Bounds on ground-state correlations in the Hubbard model with correlated hopping on a two-dimensional net with 8-rings and two sites per cell at n = 1

Spin-½ electrons move on an infinite two-dimensional lattice with sites A and B in each cell. Each cell's bonds, with the far end's cell offset in brackets, are of two types:
  α: A–B
  β: A–A(0,1), B–B(1,1)
Each site has three bonds.

  H = Σ_bonds [−t T_ij + κ(X_ij + X_ji)] + Σ_sites U d_i,

with T_ij = Σ_σ (c†_iσ c_jσ + h.c.), n_i = n_i↑ + n_i↓, d_i = n_i↑ n_i↓ and X_ij = Σ_σ (c†_iσ c_jσ + h.c.) n_i,−σ. Here t = 1, κ = 0.4 and U = 2. There is n = 1 electron per site, and e is the ground-state energy per site. What can be proved about ⟨d(A00)⟩ and ⟨T(A00,B00)⟩ and about other local means, in any ground state averaged over the translations and point symmetries of H? Sites are named by position, so B10 is site B of cell (1,0).

Bounds and proved ranges are rounded outwards (lower ends down, upper ends up), and a tiny safety margin can shift even round values. Percentages and ratios come from the printed numbers.

Averaging also over spin rotations changes none of the means bounded here. The state's expectation values (moments) have the given density, and obey four more kinds of constraint. Minimizing and maximizing a mean over all symmetric moments that do so is a semidefinite program, whose dual certifies the range.

Positivity: ⟨O†O⟩ ≥ 0 for every O on one bond, and for all linear combinations of the following. Operators are taken from windows: those of radius 0 to 3, counted in bonds, around the site A00 hold 1, 4, 10 and 22 sites. The largest supplies c_i; b_i. That of radius 2 supplies S_i; {n_i, n_i²}; c_i c_i; c†_i c_j; c_i c_j; ñ_i c_j; S_i c_j; c†_i c_j c_j. Here a pair i, j is a bond; ñ_i = n_i − 1; b_iσ = (2n_i,−σ − 1)c_iσ; S is the spin. Adjoints and all spin components are included. These involve 897 moments and give e ≥ −0.569.

Energy: a ground state lies below every trial state. Uncorrelated sites, filled at random so as to minimize just the on-site terms, have energy 0. A Hartree–Fock state in a doubled cell (local spins up to 0.30, hardly any net spin) gives e ≤ −0.458. Separate strips holding 8/9 of the bonds, in matrix-product states of bond dimension 120, give e ≤ −0.451. So the moments' energy is held below −0.458.

Stationarity: ⟨[H, O]⟩ = 0 for every number-conserving O. A search among O of low degree gave six independent equations with no new moments, raising the bound to −0.568.

Stability: the state is a ground state of H − μN for some chemical potential μ, so ⟨O†[H − μN, O]⟩ ≥ 0. This is imposed for linear combinations of one-site operators from the window of radius 2. Since μ is unknown, they have to conserve N. For Hermitian O it is the sum rule ⟨[O, [H, O]]⟩ ≥ 0, and with Y_ij = Σ_σ (c†_iσ c_jσ + h.c.)(n_i,−σ − n_j,−σ)²:
  O = d(A00) gives 0.2⟨X(A00,B00)⟩ + 0.2⟨Y(A00,B00)⟩ + 0.4⟨X(A00,A01)⟩ + 0.4⟨Y(A00,A01)⟩ ≥ 0;
  O = n(A00) gives ⟨T(A00,B00)⟩ − 0.8⟨X(A00,B00)⟩ + 2⟨T(A00,A01)⟩ − 1.6⟨X(A00,A01)⟩ ≥ 0.

The table has the proved ranges as constraints are added, and then as some are weakened again.
constraints | ⟨d(A00)⟩ | ⟨T(A00,B00)⟩ | seconds
single bonds and energy | 0.008 to 0.423 | −1.311 to 2.000 | <0.1
positivity and energy | 0.054 to 0.255 | 0.022 to 1.653 | 4
+ stationarity | 0.093 to 0.232 | 0.089 to 1.517 | 4
+ stability | 0.093 to 0.232 | 0.089 to 1.517 | 4
no energy ceiling | 0.000 to 0.501 | −0.498 to 1.625 | 4
no energy ceiling and no stability | 0.000 to 0.501 | −1.622 to 1.625 | 3
For ⟨d(A00)⟩, stationarity narrows the range by 31%. With no ceiling it is 3.6 times as wide. For ⟨T(A00,B00)⟩, stationarity narrows the range by 12%. With no ceiling it is 1.5 times as wide, and there stability cuts 35% of the range.

With all constraints, and P_ij = c†_i↑ c†_i↓ c_j↓ c_j↑ + h.c., the proved ranges are these, beside uncertified values.
mean | bonds apart | proved range | best trial state
⟨d(A00)⟩ | 0 | 0.093 to 0.232 | 0.161
⟨T(A00,B00)⟩ | 1 | 0.089 to 1.517 | 0.860
⟨T(A00,A01)⟩ | 1 | 0.381 to 1.200 | 0.871
⟨T(A00,B01)⟩ | 2 | −0.340 to 0.295 | 0.000
⟨T(A00,A02)⟩ | 2 | −0.585 to 0.544 | 0.000
⟨S(A00)·S(A01)⟩ | 1 | −0.380 to 0.057 | −0.160
⟨S(A00)·S(B00)⟩ | 1 | −0.521 to 0.136 | −0.158
⟨S(A00)·S(B01)⟩ | 2 | −0.375 to 0.250 | 0.090
⟨S(A00)·S(A02)⟩ | 2 | −0.434 to 0.250 | 0.090
⟨n(A00) n(B00)⟩ | 1 | 0.733 to 1.166 | 0.908
⟨n(A00) n(A01)⟩ | 1 | 0.757 to 1.126 | 0.905
⟨n(A00) n(A02)⟩ | 2 | 0.715 to 1.280 | 0.997
⟨n(A00) n(B01)⟩ | 2 | 0.742 to 1.239 | 0.996
⟨P(A00,A01)⟩ | 1 | −0.057 to 0.204 | 0.095
⟨P(A00,B00)⟩ | 1 | −0.112 to 0.246 | 0.092

The sign of the spin correlation is left open for ⟨S(A00)·S(A01)⟩, ⟨S(A00)·S(B00)⟩, ⟨S(A00)·S(B01)⟩ and ⟨S(A00)·S(A02)⟩. The energy itself is known to 24% of the 0.458 gained over the uncorrelated sites: −0.568 ≤ e ≤ −0.458.